Casimir bounds for a Heisenberg magnet in a field on an open chain of five sites

Site i has spin sᵢ and spin vector Sᵢ (ħ = 1). Enclose the lowest eigenvalue E₀ of
  (a) H = 2S₁·S₂ + S₂·S₃ + S₃·S₄ + 2S₄·S₅ − 6Σᵢ Sᵢᶻ, with spin 5/2 on sites 1, 3 and 5; 1/2 on sites 2 and 4
  (b) H = S₁·S₂ + S₂·S₃ + S₃·S₄ + S₄·S₅ − 2Σᵢ Sᵢᶻ, with spin 3/2 on sites 1, 2, 4 and 5; 1 on site 3

Bounds are rounded outwards (lower ones down, upper ones up). Percentages come from the rounded numbers as printed.

(a) Giving each term its own lowest eigenvalue, E₀ ≥ −123/2. Larger blocks can do better, and the addition of angular momenta solves some of them.

If the spins of two groups of sites add up to p ≥ q, the scalar product of their spin vectors is at least −q(p + 1). Two groups of sites whose spins add up to p and q have, at total spin S, a scalar product of at least [S(S+1) − p(p+1) − q(q+1)]/2. When a block's field μ equals one of its allowed values of S, S(S+1)/2 − μS is least there. Allowing single bonds to take shares of the field, write H as the sum of the left sides in
  3(−S₁ᶻ) ≥ −15/2
  3(−S₅ᶻ) ≥ −15/2
  S₁·S₂ ≥ −(1/2)·(7/2) = −7/4
  S₁·S₂ − 3(S₁ + S₂)ᶻ ≥ (12 − 35/4 − 3/4)/2 − 9 = −31/4
  S₂·S₃ − 3(S₂ + S₃)ᶻ ≥ (12 − 3/4 − 35/4)/2 − 9 = −31/4
  S₃·S₄ − 3(S₃ + S₄)ᶻ ≥ −31/4
  S₄·S₅ ≥ −7/4
  S₄·S₅ − 3(S₄ + S₅)ᶻ ≥ −31/4
The shared terms add up: −3 − 1·3 = −6 for S₁ᶻ, S₅ᶻ; 1 + 1 = 2 for S₁·S₂, S₄·S₅; −1·3 − 1·3 = −6 for S₂ᶻ, S₃ᶻ, S₄ᶻ. So E₀ ≥ −99/2 = −49.5.

Allowing stars (a site with some of its neighbours), write H as the sum of the left sides in
  S₁·S₂ − 3(S₁ + S₂)ᶻ ≥ −31/4
  S₄·S₅ − 3(S₄ + S₅)ᶻ ≥ −31/4
  (5/11)S₂·(S₁ + S₃) ≥ −(5/11)·(1/2)·6 = −15/11
  (6/11)[S₂·(S₁ + S₃) − (11/2)(S₁ + S₂ + S₃)ᶻ] ≥ (6/11)[(143/4 − 3/4 − 30)/2 − 121/4] = −333/22
  (5/11)S₄·(S₃ + S₅) ≥ −15/11
  (6/11)[S₄·(S₃ + S₅) − (11/2)(S₃ + S₄ + S₅)ᶻ] ≥ −333/22
Here 1 + 5/11 + 6/11 = 2 for S₁·S₂, S₄·S₅; −1·3 − (6/11)·(11/2) = −6 for S₁ᶻ, S₂ᶻ, S₄ᶻ, S₅ᶻ; 5/11 + 6/11 = 1 for S₂·S₃, S₃·S₄; −(6/11)·(11/2) − (6/11)·(11/2) = −6 for S₃ᶻ. So E₀ ≥ −97/2 = −48.5.

For an upper bound, take the state with
  S₂ and S₁ + S₃ (spin 5) coupled to spin 9/2 up, with scalar product −3 and ⟨S₁ᶻ⟩ = ⟨S₃ᶻ⟩ = 27/11, ⟨S₂ᶻ⟩ = −9/22
  S₅ and S₄ coupled to spin 2 up, with scalar product −7/4 and ⟨S₄ᶻ⟩ = −1/3, ⟨S₅ᶻ⟩ = 7/3
The moments follow from a rule: if spins p and q are coupled to total spin S with Sᶻ = S, the first has the mean z component [S(S+1) + p(p+1) − q(q+1)]/(2S + 2). In a group of sites at its largest spin p, Sᵢ acts as sᵢ/p times the group's spin, and an inner bond gives sᵢsⱼ. A bond between separate factors of the state gives ⟨Sᵢᶻ⟩⟨Sⱼᶻ⟩. This gives ⟨H⟩ = 2·(−3/2) − 3/2 + (27/11)·(−1/3) + 2·(−7/4) − 6·(13/2) = −526/11 ≤ −47.8181.

Hence −48.5 ≤ E₀ ≤ −47.8181, a gap of 1.4% of the trial energy's depth below the spectrum's mean (at 0). Numerically (uncertified) E₀ ≈ −48.1709, so the upper bound has 52% of the slack.

(b) Term by term, E₀ ≥ −53/2.

Allowing single bonds to take shares of the field, write H as the sum of the left sides in
  2(−S₃ᶻ) ≥ −2
  S₁·S₂ − 2(S₁ + S₂)ᶻ ≥ (6 − 2·(15/4))/2 − 4 = −19/4
  S₂·S₃ ≥ −1·(5/2) = −5/2
  S₃·S₄ ≥ −5/2
  S₄·S₅ − 2(S₄ + S₅)ᶻ ≥ −19/4
Here −1·2 = −2 for S₁ᶻ, S₂ᶻ, S₄ᶻ, S₅ᶻ. So E₀ ≥ −33/2 = −16.5.

Allowing stars, write H as the sum of the left sides in
  (1/2)[S₁·S₂ − 2(S₁ + S₂)ᶻ] ≥ (1/2)[(6 − 2·(15/4))/2 − 4] = −19/8
  (1/2)[S₄·S₅ − 2(S₄ + S₅)ᶻ] ≥ −19/8
  (1/2)[S₂·(S₁ + S₃) − 2(S₁ + S₂ + S₃)ᶻ] ≥ (1/2)[(6 − 15/4 − 35/4)/2 − 4] = −29/8
  (1/2)S₃·(S₂ + S₄) ≥ −(1/2)·1·4 = −2
  (1/2)[S₄·(S₃ + S₅) − 2(S₃ + S₄ + S₅)ᶻ] ≥ −29/8
Here 1/2 + 1/2 = 1 for S₁·S₂, S₄·S₅, S₂·S₃, S₃·S₄; −(1/2)·2 − (1/2)·2 = −2 for S₁ᶻ, S₂ᶻ, S₄ᶻ, S₅ᶻ, S₃ᶻ. So E₀ ≥ −14.

For an upper bound, take the state with
  S₁ + S₃ + S₅ (spin 4) and S₂ + S₄ (spin 3) coupled to spin 3 up, with scalar product −10 and ⟨S₁ᶻ⟩ = ⟨S₅ᶻ⟩ = 15/16, ⟨S₂ᶻ⟩ = ⟨S₄ᶻ⟩ = 1/4, ⟨S₃ᶻ⟩ = 5/8
This gives ⟨H⟩ = −15/8 − 5/4 − 5/4 − 15/8 − 2·3 = −49/4 = −12.25.

Hence −14 ≤ E₀ ≤ −12.25, a gap of 14% of the trial energy's depth below the spectrum's mean (at 0). Numerically E₀ ≈ −12.9192, so the lower bound has 62% of the slack.